Pairing of 6 active neutrons in orbits of a spherical Nilsson potential: quasi-spin bounds

Above a frozen core, the model keeps three levels (1f7/2, 0h9/2, 2p3/2) at ε = 0, 1.3, 2.6 MeV, with room for 4, 5, 2 time-reversed pairs. Of the 6 neutrons, one in 0h9/2 and one in 2p3/2 stay unpaired (seniority 2), and their fixed energy 3.9 is left out. With p_j pairs in level j, and S₊ = Σ S_j₊ creating a pair in any state,
H = 2.6 p₂ + 5.2 p₃ − G S₊S₋, G = 0.5 MeV.
Bound the lowest energy E in this sector.

Bounds are rounded outwards (lower ones down, upper ones up), and the terms that go into them to the safe side. Gaps come from the printed numbers, unless stated otherwise.

Blocking leaves Ω = 4, 4, 1 places for 2 pairs. The levels are quasi-spins 2, 2, 1/2, with S_j₊S_j₋ = p_j(Ω_j − p_j + 1). The Fermi sea p = (2, 0, 0) gives E ≤ 0 − 0.5·(2·3) = −3. The total quasi-spin is ≤ 9/2, so its Casimir gives S₊S₋ ≤ 2·8 = 16 and E ≥ 0 − 0.5·16 = −8. The state φ that attains 16 fills each level to 2/9, and has energy (2/9)·15.6 − 8 ≤ −4.533.

Schur complement. The state φ draws 2 of 9 places without replacement, so its energy variance is (2·7/8)·[54.08/9 − (15.6/9)²] ≤ 5.2578. Orthogonal to φ the quasi-spin is ≤ 7/2, so S₊S₋ ≤ 1·7 and H ≥ 0 − 0.5·7 = −3.5. With φ's energy rounded down, the lower root of (−4.5334 − E)(−3.5 − E) = 5.2578 gives E ≥ −6.368.

Cauchy–Schwarz. With weights w = 0.5, 0.43, 0.07 of sum 1, S₊S₋ ≤ Σ S_j₊S_j₋/w_j, so H ≥ Σ f_j(p_j) with convex f_j:
f₁ = −(0.5/0.5) p(5 − p), increments −4.000, −2.000, 0, 2.000
f₂ = 2.6 p − (0.5/0.43) p(5 − p), increments −2.051, 0.274, 2.600, 4.926
f₃ = 5.2 p − (0.5/0.07) p(2 − p), increments −1.943
The 2 smallest increments end at −2.051 (next: −2.000) and give p = (1, 1, 0), so E ≥ −4 − 2.0512 + 0 ≥ −6.052.

Two-level pieces. Write H as a sum of two pieces, each with one step of the spectrum and a share of G, so that E is at least the sum of their minima. With q pairs above level k, a piece is tridiagonal in q, for two quasi-spins that Perron–Frobenius makes maximal.
k | piece | quasi-spins | q | lowest ≥
1 | 2.6 q − 0.45 S₊S₋ | 2, 5/2 | 0 to 2 | −5.0321
2 | 2.6 q − 0.05 S₊S₋ | 4, 1/2 | 0 to 1 | −0.7123
Piece 1 has diagonal (−2.7, −1.45, 1.6) and off-diagonal −0.45·(√30, √32). Shifted by 5.0321, its pivots are 2.33, 0.977, 0.00058 > 0.
Piece 2 has diagonal (−0.7, 2.15) and off-diagonal −0.05·(√14). Shifted by 0.7123, its pivots are 0.0123, 0.017 > 0.
Summing both, E ≥ −5.745.

Barta. No off-diagonal element of H is positive, so E is at least the least local energy Hψ/ψ of any ψ > 0. With the amplitude Π x_j^p_j on each placement of the 2 pairs, Hψ/ψ = Σ 2ε_j p_j − G[2 + (Σ p_j/x_j)(Σ (Ω_j − p_j) x_j)]. For x = 1, 0.56, 0.386, the four lowest of the 5 fillings p and the highest are
(0, 2, 0): 5.2 − 0.5·(2 + 3.5715·5.506) ≥ −5.633
(0, 1, 1): 7.8 − 0.5·(2 + 4.3764·5.68) ≥ −5.629
(2, 0, 0): 0 − 0.5·(2 + 2·4.626) ≥ −5.626
(1, 1, 0): 2.6 − 0.5·(2 + 2.7858·5.066) ≥ −5.457
(1, 0, 1): 5.2 − 0.5·(2 + 3.5907·5.24) ≥ −5.208
So E ≥ −5.633.

The projected BCS state (S₁₊ + 0.55 S₂₊ + 0.37 S₃₊)²|blocked⟩/2! has a squared norm of about 12.1, the t² coefficient of (1 + t)⁴ (1 + 0.3025 t)⁴ (1 + 0.1369 t). It has ⟨p⟩ ≈ 1.44, 0.504, 0.0589 and, from unrounded values, Σ 2ε_j⟨p_j⟩ ≤ 1.617759 and ⟨S₊S₋⟩ ≥ 14.312412, so E ≤ 1.617759 − 0.5·14.312412 ≤ −5.53844. Barta's least and greatest local energies Hψ/ψ for a converged ψ > 0 (5 components, 10 ms) give −5.53920 ≤ E ≤ −5.53919, with ⟨p⟩ ≈ 1.44, 0.503, 0.0591. That upper bound is a gain of 2.53919 MeV on the sea, of which this projected state misses 0.030%.

The column G = 0.5 gives the gap from each lower bound above to −5.53919, as a share of that gain. The other two use their own gains, and retuned, unrounded bounds.
method | G = 0.125 | G = 0.5 | G = 2 | time
Casimir | 599% | 97% | 19% | <1 ms
Schur | 755% | 33% | 0.42% | <1 ms
Cauchy–Schwarz | 1.3% | 20% | 24% | 30 ms
two-level pieces | 13% | 8.1% | 0.70% | 10 ms
Barta | 21% | 3.7% | 0.19% | 10 ms